Building Bazley's bound for ¹Σ⁺, ³Σ⁺ and ³Π in two electrons on charges 3/2, 1 and 1 (line, R = 2.5 bohr)

Two electrons move in the continuum around fixed point charges: X(1), X(2) and X(3) lie on a line in that order, with spacing R, where R = 2.5. In atomic units Ĥ = h₁ + h₂ + 1/r₁₂, with h = −∇²/2 − (3/2)/r_X(1) − 1/r_X(2) − 1/r_X(3). Energies omit the Coulomb energy among the centres, 1/2.5 + (3/2)/2.5 + (3/2)/5 = 1.3. The point group is C∞v, of whose rotations about the z axis only multiples of 45° are used to sort the states. In each of the sectors ¹Σ⁺ (totally symmetric), ³Σ⁺ and ³Π (transforming like x), the levels are E₀ ≤ E₁ ≤ …, with each multiplet counted once. Which configurations carry the lower bound on E₀?

Bounds are rounded outwards (lower ones down, upper ones up). Gaps and percentages come from the printed numbers.

The states of h below −0.278 are counted by the eigenvalues above 1 of its Birman–Schwinger kernel. Expanding that in 1518 Sturmians, with a bound on the rest, shows that eigenvalue number 32 is at most 0.981, so there are only 31: 11×σ + 6×π + 3×δ + φ. Gaussian orbitals |i⟩ approximate those, and 2×π + 3×σ more, marked °, allow for correlation. Bounds on their residuals prove h ≥ Σ eᵢ|i⟩⟨i| − 0.278(1 − P), where P projects on all 38. These are the main ones used below, with their radius about the centre of charge, their mean inverse distance from each kind of centre (which shows where they sit) and their e:

orbital | √⟨r²⟩ | ⟨1/r_X(1)⟩ | ⟨1/r_X(2)⟩ | ⟨1/r_X(3)⟩ | e
1σ | 2.18 | 1.35 | 0.52 | 0.23 | −1.7626
2σ | 2.00 | 0.51 | 0.92 | 0.53 | −1.4159
3σ | 2.92 | 0.33 | 0.57 | 0.92 | −1.0762
1π | 2.85 | 0.39 | 0.43 | 0.27 | −0.8475
4σ | 4.0 | 0.38 | 0.33 | 0.22 | −0.6900
2π | 3.7 | 0.32 | 0.32 | 0.32 | −0.6383
5σ | 4.3 | 0.38 | 0.36 | 0.25 | −0.6116
1δ | 4.3 | 0.25 | 0.27 | 0.22 | −0.5143
6σ | 4.1 | 0.35 | 0.33 | 0.38 | −0.5112
3π | 5.5 | 0.23 | 0.26 | 0.20 | −0.4640
8σ | 7.0 | 0.21 | 0.19 | 0.15 | −0.3832
6π | 9.2 | 0.14 | 0.16 | 0.13 | −0.2876
12σ° | 4.7 | 0.72 | 0.42 | 0.36 | −0.1494

Without repulsion a configuration has its bare energy, the sum of its e. A state with an electron outside P is only known to lie above −1.7626 − 0.278 = −2.0406, a ceiling on every bound from these orbitals. Bazley's projection restores part of the repulsion: by Cauchy–Schwarz, 1/r₁₂ is at least the operator that is (Q r₁₂ Q)⁻¹ on a set Q of configurations and 0 elsewhere, so that replacement lowers every level. A bound is set either by an eigenvalue of the matrix inside Q or by something left outside. Q starts from the lowest configuration. Each later step adds the lowest one outside if that holds the bound down, and otherwise the one that gains most at that step. The first few give a certificate: with their bare energies D on a diagonal and a rounded matrix M ≥ Q r₁₂ Q, completing squares in D + M⁻¹ − x leaves as many negative ones as there are eigenvalues below x. That is done with the exact M⁻¹ and shown rounded, without terms under 0.0005, and rounding M and x can leave it a little below the table's row for the same configurations. The conclusions use each table's last row, and not these short certificates.

¹Σ⁺ has 14·15/2 (σ⊗σ) + 8·9/2 (π⊗π) + 3·4/2 (δ⊗δ) + 1·2/2 (φ⊗φ) = 148 configurations. From above, 256 correlated Gaussians give −2.9270, which leaves 0.5982 to recover from bare (1σ)².

added to Q | its bare energy | bound set by | E₀ ≥ | recovered
(1σ)² | −1.7626 − 1.7626 = −3.5252 | 1σ 2σ | −3.1785 | 58.0%
1σ 2σ | −1.7626 − 1.4159 = −3.1785 | Q's matrix | −2.9700 | 92.8%
1σ 4σ | −1.7626 − 0.6900 = −2.4526 | Q's matrix | −2.9650 | 93.6%
(2σ)² | −1.4159 − 1.4159 = −2.8318 | Q's matrix | −2.9610 | 94.3%
1σ 12σ° | −1.7626 − 0.1494 = −1.9120 | Q's matrix | −2.9582 | 94.8%
1σ 8σ | −1.7626 − 0.3832 = −2.1458 | Q's matrix | −2.9562 | 95.1%
1σ 3σ | −1.7626 − 1.0762 = −2.8388 | Q's matrix | −2.9548 | 95.4%
all 148 |  | Q's matrix | −2.9390 | 98.0%

For the first three, with x = −2.966:

rows of M | rows of M⁻¹, to four decimals | diagonal of D + M⁻¹ − x
1.679  −0.508  −0.349 | 0.6442  0.1202  0.0587 | 0.0850
−0.508  2.695  0.055 | 0.1202  0.3936  0.0055 | 0.1811
−0.349  0.055  3.720 | 0.0587  0.0055  0.2742 | 0.7876

The quadratic form is about 0.788(v₃ + 0.074v₁ + 0.007v₂)² + 0.181(v₂ + 0.662v₁)² + 0.0013v₁². Outside Q nothing is below 1σ 3σ at −2.8388, so E₀ ≥ −2.966, against the table's −2.9650.

³Σ⁺ has 14·13/2 (σ⊗σ) + 8·7/2 (π⊗π) + 3·2/2 (δ⊗δ) = 122 configurations. From above, 256 correlated Gaussians give −2.8575, which leaves 0.3210 to recover from bare 1σ 2σ.

added to Q | its bare energy | bound set by | E₀ ≥ | recovered
1σ 2σ | −1.7626 − 1.4159 = −3.1785 | Q's matrix | −2.8744 | 94.7%
2σ 3σ | −1.4159 − 1.0762 = −2.4921 | Q's matrix | −2.8710 | 95.8%
2σ 5σ | −1.4159 − 0.6116 = −2.0275 | Q's matrix | −2.8694 | 96.3%
1σ 3σ | −1.7626 − 1.0762 = −2.8388 | Q's matrix | −2.8678 | 96.8%
2σ 12σ° | −1.4159 − 0.1494 = −1.5653 | Q's matrix | −2.8671 | 97.0%
2σ 4σ | −1.4159 − 0.6900 = −2.1059 | Q's matrix | −2.8664 | 97.2%
2σ 6σ | −1.4159 − 0.5112 = −1.9271 | Q's matrix | −2.8657 | 97.4%
all 122 |  | Q's matrix | −2.8606 | 99.0%

For the first three, with x = −2.871:

rows of M | rows of M⁻¹, to four decimals | diagonal of D + M⁻¹ − x
3.30  −0.47  −0.32 | 0.3112  0.0426  0.0214 | 0.0037
−0.47  3.41  0.04 | 0.0426  0.2991  0.0004 | 0.6780
−0.32  0.04  4.57 | 0.0214  0.0004  0.2203 | 1.0638

The quadratic form is about 1.064(v₃ + 0.020v₁)² + 0.678(v₂ + 0.063v₁)² + 0.0006v₁². Outside Q nothing is below 1σ 3σ at −2.8388, so E₀ ≥ −2.871, against the table's −2.8694.

³Π has 14·8 (σ⊗π) + 8·3 (π⊗δ) + 3·1 (δ⊗φ) = 139 configurations. From above, 256 correlated Gaussians give −2.2902, which leaves 0.3199 to recover from bare 1σ 1π.

added to Q | its bare energy | bound set by | E₀ ≥ | recovered
1σ 1π | −1.7626 − 0.8475 = −2.6101 | 1σ 2π | −2.4009 | 65.4%
1σ 2π | −1.7626 − 0.6383 = −2.4009 | Q's matrix | −2.3063 | 95.0%
1σ 3π | −1.7626 − 0.4640 = −2.2266 | Q's matrix | −2.3042 | 95.6%
1π 4σ | −0.8475 − 0.6900 = −1.5375 | Q's matrix | −2.3022 | 96.2%
2σ 2π | −1.4159 − 0.6383 = −2.0542 | Q's matrix | −2.3007 | 96.7%
1π 1δ | −0.8475 − 0.5143 = −1.3618 | Q's matrix | −2.3002 | 96.9%
1σ 6π | −1.7626 − 0.2876 = −2.0502 | Q's matrix | −2.2997 | 97.0%
all 139 |  | Q's matrix | −2.2938 | 98.9%

For the first three, with x = −2.306:

rows of M | rows of M⁻¹, to four decimals | diagonal of D + M⁻¹ − x
3.24  −0.63  −0.63 | 0.3237  0.0447  0.0326 | 0.0196
−0.63  4.13  0.59 | 0.0447  0.2521  −0.0222 | 0.1572
−0.63  0.59  5.44 | 0.0326  −0.0222  0.1900 | 0.2694

The quadratic form is about 0.269(v₃ + 0.121v₁ − 0.082v₂)² + 0.155(v₂ + 0.305v₁)² + 0.0012v₁². Outside Q nothing is below 2σ 1π at −2.2634, so E₀ ≥ −2.306, against the table's −2.3042.

Taking out of the full Q every configuration with an orbital of one symmetry lowers the bounds by:

orbitals | ¹Σ⁺ | ³Σ⁺ | ³Π
σ | 0.5862 (to bare (1σ)²) | 0.3179 (to bare 1σ 2σ) | 0.3163 (to bare 1σ 1π)
π | 0.0067 | 0.0011 | 0.3163 (to bare 1σ 1π)
δ | 0.0001 | under 0.0001 | 0.0013
φ | under 0.0001 | unused | under 0.0001

The full bounds took 16 s. In the vector that attains each (uncertified), the slack comes from the projected repulsion and from replacing h by e. Those two parts reach from the unrounded bound up to that vector's own true energy, and so need not add up to the gap to the Gaussians' upper bound. That gap is also given relative to the ionization energy (the ion's ground energy, from a separate trial function, less this level's upper bound: −1.762 + 2.927 = 1.165 for ¹Σ⁺, −1.762 + 2.857 = 1.095 for ³Σ⁺, −1.762 + 2.290 = 0.528 for ³Π).

sector | leading weights | true − projected repulsion | ⟨h₁ + h₂⟩ − bare | gap
¹Σ⁺ | (1σ)² 0.604, 1σ 2σ 0.339, (2σ)² 0.028 | 0.4369 − 0.4225 = 0.0144 | 0.0020 | 0.0120 (1.0%)
³Σ⁺ | 1σ 2σ 0.936, 1σ 3σ 0.056, 2σ 3σ 0.0044 | 0.2949 − 0.2926 = 0.0023 | 0.0012 | 0.0031 (0.28%)
³Π | 1σ 1π 0.859, 1σ 2π 0.104, 1σ 3π 0.026 | 0.2810 − 0.2778 = 0.0032 | 0.0015 | 0.0036 (0.68%)